Two unequal rooms joined by two doors

The hard box 0 < x < 12, 0 < y < 6 has a thin hard wall at x = 9, open for 0 < y < 1 and 2 < y < 4. Bound the lowest levels of the continuum −∇².

Bounds, including those on the lowest level's shift, are rounded outwards (lower ones down, upper ones up). Gaps, percentages and the shift come from the printed numbers.

Without the wall, the first levels are 5π²/144 = 0.3427 and π²/18 = 0.5483. With the doors shut, the first is 13π²/324 = 0.3960026. At energy E, the mode sin qy with q = mπ/6 has κ = √(q² − E), and with unit value at the wall and zero at both ends, its slope drops there by D = κ(coth 9κ + coth 3κ).

Weinstein's method lowers the levels by relaxing ψ = 0 on the wall to the single condition ∫gψ dy = 0. Take g = 4 on (1, 1.25), 4 on (1.25, 1.75), 11 on (1.75, 2), 12 on (4, 4.25) and 2 on (4.25, 6), so that G = ∫g sin qy dy = [4 cos(q) + 7 cos(7q/4) − 11 cos(2q) + 12 cos(4q) − 10 cos(17q/4) − 2 cos(6q)]/q. At E = 0.386:

m | κ | D | G | G²/D ≤
1 | 0.33443i | −2.311 | 8.237 | −29.35
2 | 0.8430 | 1.697 | 0.264 | 0.05
3 | 1.4427 | 2.886 | 5.917 | 12.14
4 | 2.000 | 4.000 | −0.908 | 0.21
5 | 2.543 | 5.086 | −5.799 | 6.62
6 | 3.0795 | 6.159 | −2.267 | 0.84
7 | 3.612 | 7.224 | 1.061 | 0.16
8 | 4.1425 | 8.285 | −1.432 | 0.25
9 | 4.6713 | 9.343 | 3.925 | 1.65
10 | 5.199 | 10.40 | 0.458 | 0.03

The later terms add at most 4.40, for a total of at most −3. A negative total means that the constraint removes the one level below E, so λ₁ ≥ 0.386. From above, let ψ solve −∇²ψ = Eψ in each room. Across the doors it is piecewise linear, with 0 at the ends and 1 at 0.5, 5 at 2.5, 6 at 3 and 5 at 3.5. Its transform is F = [4 sin(q/2) − 2 sin(q) − 10 sin(2q) + 8 sin(5q/2) + 4 sin(3q) + 8 sin(7q/2) − 10 sin(4q)]/q². At E = 0.389:

m | κ | D | F | F²D ≤
1 | 0.338887i | −3.479 | 7.914 | −217.8
2 | 0.8412 | 1.693 | 0.244 | 0.2
3 | 1.4417 | 2.884 | −5.8707 | 99.4
4 | 1.9994 | 3.999 | 0.395 | 0.7
5 | 2.5426 | 5.085 | 4.133 | 86.9
6 | 3.079 | 6.158 | 0.405 | 1.1
7 | 3.6117 | 7.223 | −0.917 | 6.1
8 | 4.142 | 8.284 | 0.296 | 0.8
9 | 4.671 | 9.342 | −0.112 | 0.2
10 | 5.199 | 10.40 | 0.136 | 0.2

The later terms add at most 20.6, for a total of at most −1.6. This has the sign of ∫|∇ψ|² − Eψ², so λ₁ ≤ 0.389. With several functions of each kind the sums become matrices, whose negative eigenvalues count the levels. The first row below starts afresh, with a constant g on each piece of wall and a single hat function in each door, and later rows subdivide these, most finely near the wall's tips.

functions g, ψ | λ₁ | λ₂ | λ₃ | λ₄ | λ₁'s gap/shift | time
2, 2 | 0.3838 to 0.3902 | 0.697 to 0.734 | 1.03 to 1.17 | 1.216 to 1.219 | 78% | 0.1 s
8, 7 | 0.3871 to 0.3884 | 0.7177 to 0.7240 | 1.100 to 1.124 | 1.216 to 1.218 | 16% | 0.1 s
15, 14 | 0.38760 to 0.38790 | 0.7200 to 0.7218 | 1.108 to 1.116 | 1.217 to 1.218 | 3.6% | 0.2 s
32, 31 | 0.387730 to 0.387757 | 0.7208 to 0.7210 | 1.111 to 1.113 | 1.217 to 1.218 | 0.33% | 0.4 s

The shift of λ₁ from the shut room is 0.008245 to 0.008273, and the table divides by the first. That is 15% of what removing the wall would give, with 50% of it open.